Exactly solvable pieces for the SU(3) Heisenberg model on the square-hexagon-dodecagon lattice, J = (1, 1/3, 1)

SU(3) spins, each with three colours, sit on the infinite square-hexagon-dodecagon lattice (4.6.12). Its 2D cell has twelve sites (A1 to A12), and A10(−1,1) is A10 shifted by (−1,1) cells. Each cell's 18 bonds form three symmetry classes:
class 1, J₁ = 1: A1–A4, A2–A3, A5–A6, A7–A9, A8–A11, A10–A12 (making dimers)
class 2, J₂ = 1/3: A1–A2, A3–A4, A5–A11, A6–A8, A7–A10, A9–A12 (making dimers)
class 3, J₃ = 1: A1–A5, A2–A10(−1,1), A3–A8(0,1), A4–A9, A6–A7, A11–A12(−1,0) (making dimers)
H = Σ J Pᵢⱼ counts each bond once, and Pᵢⱼ swaps two sites' colours. Bound the ground-state energy per site, e.

Decimal bounds are rounded outwards (lower ones down, upper ones up). Gaps and percentages come from the printed numbers.

Let pₖ be the mean of ⟨P⟩ over class k. The classes have 1/2, 1/2 and 1/2 bonds per site, so e = (1/2)p₁ + (1/6)p₂ + (1/2)p₃. An operator inequality on a small piece, averaged over its symmetry copies, constrains p₁, p₂ and p₃ in any state. Minimizing e under such constraints gives a lower bound. A piece's sites are numbered as listed. The sum C of all swaps within a set equals Σ (column − row) over the boxes of its Young diagram, which has at most three rows, and subsets' diagrams combine by the Littlewood–Richardson rule. Diagrams are given by row lengths, in the order of the C terms.

Single bonds allow −1 ≤ p₁, p₂, p₃ ≤ 1, so e ≥ −7/6, with the optimum p = (−1, −1, −1).

Stars.
(a) On the three-arm star {A1, A2, A4, A5}, P₁₂+P₁₃+P₁₄ = C(1…4) − C(2…4) has minimum −2, at [2,1,1] [2,1] (C = −2, 0), and next −1, at [3,1] [3] (C = 2, 3). Its bonds 1–3 (class 1), 1–2 (class 2) and 1–4 (class 3) give p₁ + p₂ + p₃ ≥ −2, which the last optimum's −3 violates.
By p₁ ≥ −1, p₃ ≥ −1 and (a), e = (1/3)p₁ + (1/3)p₃ + (1/6)(p₁ + p₂ + p₃) ≥ −1/3 − 1/3 − 1/3 = −1, now at p = (−1, 0, −1).

Complete multipartite pieces.
(b) On the square {A1, A3, A2, A4} (opposite corners first), P₁₃+P₁₄+P₂₃+P₂₄ = C(1…4) − C(3,4) − C(1,2) has minimum −2, at [2,1,1] [2] [1,1] (C = −2, 1, −1) and [2,2] [2] [2] (C = 0, 1, 1), up to swapping like groups of sites, and next 0, for example at [2,1,1] [1,1] [1,1] (C = −2, −1, −1). Its bonds 1–4, 2–3 (class 1) and 1–3, 2–4 (class 2) give 2p₁ + 2p₂ ≥ −2, which the last optimum's −2 just meets.
They gain nothing, as p = (−1, 0, −1) still satisfies the one inequality kept for these pieces.

Trial states give upper bounds.
A group of n sites, antisymmetrized in n colours, has P = −1 inside. Between groups of n and m sites with s colours in common, ⟨P⟩ = s/(nm).
Colour {A1, A5} with 1,2, {A2, A10(−1,1)} with 2,3, {A3, A8(0,1)} with 1,2, {A4, A9} with 2,3, {A6, A7} with 1,3 and {A11, A12(−1,0)} with 1,3, and repeat in every cell. Then p₁ = 1/4, p₂ = 1/4 and p₃ = −1, so e ≤ −1/3 < −0.3333.
Colour {A1, A5, A6} with 1,2,3, {A2, A3, A10(−1,1)} with 1,2,3, {A4, A7, A9} with 1,2,3 and {A8, A11, A12(−1,0)} with 1,2,3, and repeat in every cell. Then p₁ = (4 × (−1) + 2 × 1/3)/6 = −5/9, p₂ = 1/3 and p₃ = (4 × (−1) + 2 × 1/3)/6 = −5/9, so e ≤ −1/2 = −0.5.
Random colours have e = 7/18, and the second state gains 8/9 on that.

Each row keeps the pieces above it, except in the last column. Gaps run from the exact fractions above to the −1/2 of the second state, relative to that gain.
pieces added | inequalities kept for these pieces (the strongest for each left side) | e ≥ | gap | e ≥ from these and single bonds
single bonds | 6 | −1.1667 | 75% | −1.1667
stars | 4 | −1.0000 | 56% | −1.0000
complete multipartite pieces | 1 | −1.0000 | 56% | −1.0000
The last column also rests on:
  for complete multipartite pieces, e = (1/3)p₁ + (1/2)p₃ + (1/12)(2p₁ + 2p₂) ≥ −1/3 − 1/2 − 1/6 = −1
Of the inequalities kept in all rows together, three aren't printed above, as no bound in the table needs them.

So −1.0000 ≤ e ≤ −0.5000. The second state leaves slack 4/9 in p₁ ≥ −1, 4/9 in p₃ ≥ −1 and 11/9 in (a). Multiplied by 1/3, 1/3 and 1/6, that is 30%, 30% and 41% of the gap of 1/2 (101% in all, owing to rounding). With e ≤ −1/2, the inequalities above force p₁ ≤ 0.334; p₃ ≤ 0.000.

With unweighted pieces alone, the bound depends on the number of colours as follows:
colours | inequalities that decide | e ≥
2 | p₁ + p₃ ≥ −1 (two-arm star); p₁ + p₂ + p₃ ≥ −1 (three-arm star) | −1/2
3 | p₁ ≥ −1 (bond); p₃ ≥ −1 (bond); p₁ + p₂ + p₃ ≥ −2 (three-arm star) | −1
4, 5, 6 or 8 | p₁ ≥ −1 (bond); p₂ ≥ −1 (bond); p₃ ≥ −1 (bond) | −7/6